Sturmian bounds for H₁₆¹⁵⁺ as an octagonal prism

Nuclei 1–8 (charge 1) are at height z = 0.4, 1.3 from the z axis, at azimuths 0°, 45°, …, 315°; nuclei 9–16 (charge 1) are at height z = −0.4, 1.3 from the z axis, at azimuths 0°, 45°, …, 315°. They are held fixed. An electron in ℝ³, at distances r₁, …, r₁₆ from them, has H = −½Δ − 1/r₁ − … − 1/r₁₆ in atomic units. We enclose its ground energy E.

Certified bounds are rounded outwards (lower ones down, upper ones up). Gaps come from the printed bounds.

The point group D₈h makes all 16 sites equivalent. The table gives the distances Rᵢⱼ, the potential of the other charges Zⱼ, and ⟨H⟩ (rounded up) in each nucleus's own 1s orbital. Distances, overlaps and matrices are shown rounded, but used unrounded.
site | to 1–16 | Σ Zⱼ/Rᵢⱼ | 1s energy
1 | 0.8, 0.995 (×2), 1.28 (×2), 1.84 (×2), 2.005 (×2), 2.40 (×2), 2.53 (×2), 2.6, 2.72 | 9.29 | −8.31
Site 1 gives E ≤ −8.31, and merging all 16 units of charge gives E ≥ −128.

In the inner product of −½Δ + k²/2, k/rᵢ = Σₙ Pᵢₙ/n, where Pᵢₙ projects on the n² Sturmians of shell n about site i (hydrogen orbitals, all with exponent k). So H ≥ −k²/2 exactly when K = Σ ZᵢPᵢₙ/n is at most k (Birman–Schwinger). Past shell N, replacing 1/n by 1/(N+1) raises K and gives a lower bound on E, while replacing it by 0 gives an upper bound. As Σₙ Pᵢₙ = 1, either leaves a finite matrix.

For N = 1, K ≤ 8 + ½Σ ZᵢPᵢ₁, and that sum's nonzero eigenvalues are those of Mᵢⱼ = S(Rᵢⱼ)Zⱼ, with the overlap S(R) = (1+kR)e^(−kR). For a positive v, the top one lies between the least and greatest (Mv)ᵢ/vᵢ (Collatz–Wielandt). At k = 8.6, S(0.8) = 0.0081, S(0.995) = 0.0018 and the rest are under 0.0005. Each row sums to 1 + 0.0081 + 2×0.0018 + …, which unrounded is at most 1.013. So K ≤ 8 + 1.013/2 ≤ 8.6, and E ≥ −36.98.
For the upper bound, K ≥ Σ ZᵢPᵢ₁. At k = 2.5, S(0.8) = 0.406, S(0.995) = 0.290, S(1.28) = 0.172, S(1.84) = 0.056, S(2.005) = 0.040, S(2.40) = 0.017, S(2.53) = 0.013, S(2.6) = 0.011 and S(2.72) = 0.0087. Each row sums to 1 + 0.406 + 2×0.290 + 2×0.172 + 2×0.056 + 2×0.040 + 2×0.017 + 2×0.013 + 0.011 + 0.0087, which unrounded is at least 2.603. So K reaches 2.603 ≥ 2.5, and E ≤ −3.125.

More shells, with k tuned, give these bounds in interval arithmetic. Only functions invariant under D₈h are needed, as the ground state is positive.
N | functions | tail 16/(N+1) | lower | upper | gap/(−E) | time
1 | 1 | 8 | −36.2 | −3.2 | 304% | 20 ms
2 | 4 | 16/3 | −18.6 | −5.3 | 123% | 20 ms
3 | 10 | 4 | −13.3 | −7.1 | 57% | 30 ms
4 | 20 | 16/5 | −11.6 | −8.7 | 27% | 20 ms
6 | 56 | 16/7 | −10.90 | −10.46 | 4.1% | 40 ms
8 | 120 | 16/9 | −10.852 | −10.799 | 0.49% | 90 ms
12 | 364 | 16/13 | −10.8423 | −10.8330 | 0.086% | 0.5 s
16 | 816 | 16/17 | −10.8403 | −10.8362 | 0.038% | 2.0 s
20 | 1540 | 16/21 | −10.8396 | −10.8375 | 0.019% | 10 s
From N = 12 to 20 the gap falls like N^−2.9. The upper bound passes site 1's −8.31 by N = 4. An uncertified Ritz calculation in 516 Gaussians gives −10.8363, a weaker upper bound.

A cut only misprices the weight beyond it. Here, uncertified, are the N = 20 trial state's weights ⟨Pᵢₙ⟩ in percent, the Gaussians' ⟨1/rᵢ⟩ = −∂E/∂Zᵢ, and the same derivative of the N = 2 lower bound.
site | n=1 | 2 | 3 | 4 | 5 | 6 | n>6 | ⟨1/rᵢ⟩ | at N=2
1 | 4.0 | 11.7 | 19.2 | 21.2 | 18.9 | 14.2 | 10.8 | 0.751 | 2.15
So ⟨−½Δ⟩ ≈ −10.84 + 16×0.751 ≈ 1.2.

Multiplying every length by t, at N = 16, with the nuclear repulsion U ≥ 74.29/t:
t | E | gap/(−E) | E + U at least
0.25 | [−34.1892, −34.1869] | 0.0067% | 262
0.5 | [−19.7408, −19.7379] | 0.015% | 128
0.75 | [−13.9673, −13.9638] | 0.025% | 85.0
1 | [−10.8403, −10.8362] | 0.038% | 63.4
1.25 | [−8.8743, −8.8692] | 0.058% | 50.5
1.5 | [−7.5222, −7.5161] | 0.081% | 42.0
2 | [−5.7816, −5.7726] | 0.16% | 31.3
E rises with t (Lieb–Simon), so each row's lower bound holds out to the next, starting from −128 at t = 0. That keeps E + U above hydrogen's −0.5 for all t ≤ 2.